Lower bounds from smaller clusters, for charges (−3, +4, +3, −3) of masses (5, 1, 1, 1) in a plane

Four point charges move in a continuous plane, with H = Σ pᵢ²/2mᵢ + Σᵢ<ⱼ qᵢqⱼ/rᵢⱼ and ħ = 1. Particles 1 to 4 have charges −3, +4, +3, −3 and masses 5, 1, 1, 1. E is the bottom of the spectrum, at zero total momentum. Labels such as 12 name groups of particles. Bound E by splitting H.

Bounds are rounded outwards (lower ones down, upper ones up). Gaps, and percentages of them, come from the printed numbers.

If H is split into pieces, E is at least the sum of their ground energies. An attraction −g/r with kinetic energy νk²/2, where the momentum k is conjugate to the separation, has the ground energy −2g²/ν. An isolated pair has ν = 1/mᵢ + 1/mⱼ:
attracting pairs | g | ν | energy alone
12 | 12 | 1.2 | −240
13 | 9 | 1.2 | −135
24 | 12 | 2 | −144
34 | 9 | 2 | −81

Drop the repulsions (14, 23) and divide each particle's kinetic energy equally among its attractions. Rounded down, the pairs get ν₁₂ = ν₁₃ = 0.6; ν₂₄ = ν₃₄ = 1, so E ≥ −2[144/0.6 + 81/0.6 + 144/1 + 81/1] = −1200.0. Better, particle 1 gives 0.58 to 12 and 0.42 to 13; 2 gives 0.8 to 12 and 0.2 to 24; 3 gives 0.6 to 13 and 0.4 to 34; 4 gives 0.71 to 24 and 0.29 to 34. Then ν₁₂ = 0.916; ν₁₃ = 0.684; ν₂₄ = 0.91; ν₃₄ = 0.69, and E ≥ −2[144/0.916 + 81/0.684 + 144/0.91 + 81/0.69] ≥ −1102.6.

At zero total momentum p₁ can be eliminated, and any combination Σcₙpₙ with cⱼ − cᵢ = 1 (and c₁ = 0) is conjugate to the separation of i and j. A semidefinite program picks
k₁₂ = p₂ + 0.187p₃ + 0.399p₄, ν₁₂ = 1.021
k₁₃ = 0.133p₂ + p₃ + 0.307p₄, ν₁₃ = 0.908
k₂₄ = −0.332p₂ + 0.135p₃ + 0.668p₄, ν₂₄ = 1.375
k₃₄ = 0.098p₂ − 0.453p₃ + 0.547p₄, ν₃₄ = 1.124
To three decimals, Σνk² is 1.199p₂² + 1.199p₃² + 1.198p₄² + 0.4p₂·p₃ + 0.4p₂·p₄ + 0.401p₃·p₄, and twice the kinetic energy is 1.2p₂² + 1.2p₃² + 1.2p₄² + 0.4p₂·p₃ + 0.4p₂·p₄ + 0.4p₃·p₄. Unrounded, the latter minus the former is positive semidefinite. So E ≥ −2[144/1.021 + 81/0.908 + 144/1.375 + 81/1.124] ≥ −814.1.

A triple can also keep part of a repulsion. Each takes a positive part of the kinetic form, which fixes its three ν (rounded here, with their shares of the isolated values; the rest of each is spent in triples that lack that pair). Its energy is at least inf (hφ)/φ for its Hamiltonian h and any φ > 0 (Barta). Here log φ is a polynomial of 255 terms in compactified distances, and Bernstein expansions verify the infimum. With optimized shares:
123: potential −6.24/r₁₂ − 7.38/r₁₃ + 8.16/r₂₃, with ν₁₂ = 0.5611 (47%), ν₁₃ = 0.7712 (64%), ν₂₃ = 0.6229 (31%). Its pair 13 alone would have −141.2, and the triple is above −144.84.
124: potential −5.76/r₁₂ − 8.76/r₂₄ + 7.38/r₁₄, with ν₁₂ = 0.6227 (52%), ν₂₄ = 1.2661 (63%), ν₁₄ = 0.2718 (23%). Its pair 24 alone would have −121.2, and the triple is above −137.74.
134: potential −1.62/r₁₃ − 3.06/r₃₄ + 1.62/r₁₄, with ν₁₃ = 0.2834 (24%), ν₃₄ = 0.5736 (29%), ν₁₄ = 0.0847 (7.1%). Its pair 34 alone would have −32.65, and the triple is above −41.46, by a smaller φ of 71 terms.
234: potential −3.24/r₂₄ − 5.94/r₃₄ + 3.84/r₂₃, with ν₂₄ = 0.5485 (27%), ν₃₄ = 1.0690 (53%), ν₂₃ = 0.1664 (8.3%). Its pair 34 alone would have −66.01, and the triple is above −77.41, by a smaller φ of 71 terms.
So E ≥ −144.84 − 137.74 − 41.46 − 77.41 ≥ −401.5.

From above, 200 correlated Gaussians give E ≤ −338.4, in ball arithmetic. Relative to that energy:
pieces | E ≥ | gap | seconds
pairs, equal shares | −1200.0 | 255% | –
pairs, tuned shares | −1102.6 | 226% | –
pairs, mixed momenta | −814.1 | 141% | 0.04
triples | −401.5 | 19% | 300
Thus −401.5 ≤ E ≤ −338.4, from the row for triples. Triples close 87% of the gap that pairs leave.

The rest is uncertified. The triples' own trial energies add up to −386.4, so up to about 24% of their gap comes from bounding them, and the rest from the splitting. With the repulsions dropped, the best triples would give about −778. In the Gaussian state the repulsion is 112 (14) and 131 (23), or 51% of the pairs' gap of 475.7. Each triple's mean in that state exceeds its bound. The last column is the loss, relative to |E|, of the best splitting without that triple and its copies.
triple | mean | excess, over all copies | loss without it
123 | −128.65 | 16.19 | 19%
124 | −121.61 | 16.13 | 26%
134 | −30.39 | 11.07 | 1.4%
234 | −57.81 | 19.60 | 11%

The relaxations' optimal ⟨1/r⟩, beside the Gaussian state's:
pairs | coupling | pairs' optimum | triples' optimum | Gaussians
12 | −12 | 47.0 | 32 | 34.8
13 | −9 | 39.6 | 22 | 16.9
14 | +9 | dropped | 11 | 12.4
23 | +12 | dropped | 9.3 | 10.9
24 | −12 | 34.9 | 20 | 16.7
34 | −9 | 32.0 | 19 | 16.6